Whole electrons as constraints: carbonyl cyanide (C₃N₂O) as the C1–N1 bond stretches, (8e, 8o)

The model geometry is planar C2v, with these bond lengths in Å: C1–N1, C3–N2 1.14; C1–C2, C2–C3 1.46; C2–O 1.19. Angles: N1–C1–C2 180°, C2–C3–N2 180°, C3–C2–C1 108°. From there C1–N1 is set to r = 1.14, 2.3, 2.8 and 3.6 Å, the pieces moving rigidly. At each point H is the Coulomb Hamiltonian of 8 electrons in the 8 active orbitals of a ¹A′ CASSCF/6-31G solution, with 16 inner orbitals (14 a′, 2 a″) kept full. This finite model is defined by its integrals in double precision, and its lower bounds say nothing about the continuum.

The active orbitals are rotated to diagonalize their Löwdin population on one side of the bond, A (N1), assigned to A if that exceeds ½, and made natural within each side. At 3.6 Å, A has orbitals 1, 2 and 3 of these (Cs labels):
1 (a′): N1 2p
2 (a″): N1 2pπ
3 (a′): N1 2p
4 (a′): σ(C1–C2); C1 2s 39%, C2 2p 33%
5 (a′): on C1; C1 2p 50%, C1 2s 44%
6 (a″): C1 2pπ
7 (a′): C1 2p
8 (a′): σ*(C1–C2); C1 2p 34%, C2 2p 26%, C2 2s 20%

E(r) is H's lowest singlet eigenvalue, in millihartree (mEh) from −297.300 hartree, and the stretching energy is E(3.6 Å) − E(1.14 Å). Do the density-matrix lower bounds share out fractions of an electron, and what does it buy to forbid that?

Energy bounds are rounded outwards (lower ones down, upper ones up). The gaps and percentages that follow come from the printed numbers.

⟨H⟩ is linear in the one- and two-electron density matrices (the moments), so its minimum under conditions that every state obeys is a lower bound, here certified in interval arithmetic. The minimizing moments are called the optimum. With annihilators a, occupations n = a†a and their total N, ⟨B†B⟩ ≥ 0 for any linear combination B of monomials aa (D), a†a† (Q) or a†a (G). For aaa (T1) or a†aa (T2), the three-electron terms cancel in ⟨B†B + BB†⟩ ≥ 0. The moments are spin-invariant, and obey the sum rules ⟨X(N − 8)⟩ = ⟨XS_z⟩ = 0 for X = 1 or a†a.

A count K, meaning a sum of occupations with integer coefficients, has integer eigenvalues, so ⟨(K − j)(K − j − 1)⟩ ≥ 0 for every whole j. This cut is linear in the moments. It says that if ⟨K⟩ has the fractional part f, then K's variance is at least f(1 − f), where G only asks for 0.

Full CI gives a numerically exact trial state Ψ, and a stretching energy of 294.581 mEh. Each lower bound below is followed by its gap to the trial energy, as a share of that. N_A counts the active electrons on A, and is listed by its mean and variance (rounded and uncertified).
r | E ≤ | N_A in Ψ | E ≥ by DQG | its N_A | E ≥ by DQG+T1+T2 | its N_A
1.14 Å | 0.432 | 3.080, 0.821 | −14.05 (4.9%) | 3.083, 0.783 | −0.574 (0.34%) | 3.080, 0.813
2.3 Å | 279.161 | 2.981, 0.111 | 256.9 (7.6%) | 2.976, 0.115 | 277.462 (0.58%) | 2.980, 0.112
2.8 Å | 292.413 | 2.993, 0.022 | 282.23 (3.5%) | 2.981, 0.029 | 292.144 (0.091%) | 2.992, 0.022
3.6 Å | 295.013 | 2.999, 0.001 | 290.01 (1.7%) | 2.997, 0.003 | 294.944 (0.023%) | 2.999, 0.001
At 3.6 Å neither optimum clearly breaks the cut for N_A, but other counts can still be too sharp.

At 3.6 Å, Ψ has the leading weights |11121110⟩ 0.987, |11101112⟩ 0.0048, |11111111⟩ 0.0046, |11022110⟩ 0.0010 (digits are occupations), and the mean occupations 1.00, 1.00, 1.00, 1.98, 1.00, 1.00, 1.00, 0.02. The DQG optimum has 1.00, 1.00, 1.00, 1.98, 1.01, 1.00, 0.99, 0.02. A search over coefficients 0 and ±1 now adds, at first one at a time, cuts that are violated by over 0.001 (n with no arrow counts both spins). Each line describes the optimum under the cuts above it, only the first few are shown, and a sum marked ≈ was taken before rounding. From DQG, each line's cut is the best of up to six tried.

From DQG, where E ≥ 290.01:
K = n₃↑ + n₅↑ + n₇↑ + n₈↓ − n₈↑ has the mean 0.498 + 0.506 + 0.496 + 0.012 − 0.012 ≈ 1.500 and, from its terms' variances and covariances, the variance 0.250 + 0.250 + 0.250 + 0.011 + 0.011 + 2(−0.214 − 0.129 + 0.000 − 0.001 + 0.080 − 0.001 + 0.001 + 0.000 − 0.001 − 0.011) ≈ 0.221, below 0.500×0.500 = 0.250 (in Ψ, 1.500 and 0.368). Imposing ⟨(K − 1)(K − 2)⟩ ≥ 0 gains next to nothing.
K = n₁↑ + n₂↑ + n₃↑ + n₄↓ + n₅↑ + n₆↑ + n₇↑ + n₈↓ − n₂↓ − n₃↓ − n₄↑ − n₅↓ − n₆↓ − n₇↓ − n₈↑ has the mean 0.500 and the variance 0.231, below 0.500×0.500 = 0.250 (in Ψ, 0.500 and 0.296). Imposing ⟨K(K − 1)⟩ ≥ 0 gains next to nothing.
K = n₁↑ + n₂↑ + n₃↑ + n₄↓ + n₅↑ + n₆↑ + n₇↑ + n₈↓ − n₁↓ − n₃↓ − n₄↑ − n₅↓ − n₆↓ − n₇↓ − n₈↑ has the mean 0.500 and the variance 0.229, below 0.500×0.500 = 0.250 (in Ψ, 0.500 and 0.296). Imposing ⟨K(K − 1)⟩ ≥ 0 gains next to nothing.
K = n₂ + n₃↑ + n₄↑ + n₈↑ − n₄↓ − n₈↓ has the mean 1.4983 and the variance 0.2407, below 0.4983×0.5017 = 0.2500 (in Ψ, 1.4997 and 0.2590). Imposing ⟨(K − 1)(K − 2)⟩ ≥ 0 gives E ≥ 290.05, with 0.8% of the gap closed so far.

At 2.3 Å, the orbitals are 1 [N1 2p, a′], 2 [N1 2pπ, a″], 3 [N1 2p, a′], 4 [σ(C1–C2), a′], 5 [on C1, a′], 6 [C1 2pπ, a″], 7 [C1 2p, a′] and 8 [σ*(C1–C2), a′], with the first 3 on A. Ψ has the leading weights |11121110⟩ 0.863, |11022110⟩ 0.057, |11220110⟩ 0.031, |21022100⟩ 0.0078, and the mean occupations 1.01, 1.01, 0.96, 1.98, 1.04, 0.99, 0.99, 0.02. The DQG optimum has 1.05, 1.02, 0.91, 1.97, 1.11, 0.97, 0.94, 0.03.

From DQG, where E ≥ 256.9:
K = n₃ + n₅ + n₈↓ − n₁ − n₇ has the mean 0.907 + 1.113 + 0.013 − 1.046 − 0.942 ≈ 0.045 and, from its terms' variances and covariances, the variance 0.176 + 0.168 + 0.013 + 0.061 + 0.063 + 2(−0.166 + 0.000 + 0.055 − 0.052 − 0.006 − 0.047 + 0.048 − 0.001 − 0.003 − 0.060) ≈ 0.016, below 0.045×0.955 = 0.043 (in Ψ, 0.011 and 0.023). Imposing ⟨K(K − 1)⟩ ≥ 0 gains next to nothing.
K = n₃ + n₄↑ + n₅ + n₈ has the mean 3.031 and the variance 0.014, below 0.031×0.969 = 0.030 (in Ψ, 3.010 and 0.013). Imposing ⟨(K − 3)(K − 4)⟩ ≥ 0 gives E ≥ 257.0, with 0.4% of the gap closed so far.
K = n₄↑ + n₅↑ + n₈↑ − n₄↓ − n₈↓ has the mean 0.5552 and the variance 0.2441, below 0.5552×0.4448 = 0.2470 (in Ψ, 0.5194 and 0.2664). Imposing ⟨K(K − 1)⟩ ≥ 0 gains next to nothing.
K = n₄↑ + n₇↑ + n₈↑ has the mean 1.4711 and the variance 0.2472, below 0.4711×0.5289 = 0.2492 (in Ψ, 1.4939 and 0.2535). Imposing ⟨(K − 1)(K − 2)⟩ ≥ 0 gives E ≥ 257.1, with 0.9% of the gap closed so far.

The lower bounds after up to 48 such cuts each (at most 12 a round), with the share of each gap that the cut for N_A alone closes, and that all of them close (– if the search found none violated by over 0.001 at the start, or there was no gap):
r | DQG and cuts | N_A alone | all cuts | DQG+T1+T2 and cuts | N_A alone | all cuts
1.14 Å | −14.05 (4.9%) | – | 0% | −0.574 (0.34%) | – | –
2.3 Å | 257.1 (7.5%) | – | 0.9% | 277.462 (0.58%) | – | –
2.8 Å | 282.45 (3.4%) | – | 2.2% | 292.144 (0.091%) | – | –
3.6 Å | 290.38 (1.6%) | – | 7.4% | 294.944 (0.023%) | – | –

At 3.6 Å, DQG with cuts (30 s, the whole search included) is still looser than DQG+T1+T2 without (11 s). In this orbital space the stretching energy is at least 290.01 − 0.432 = 289.578 mEh by DQG, and at least 294.944 − 0.432 = 294.512 by DQG+T1+T2.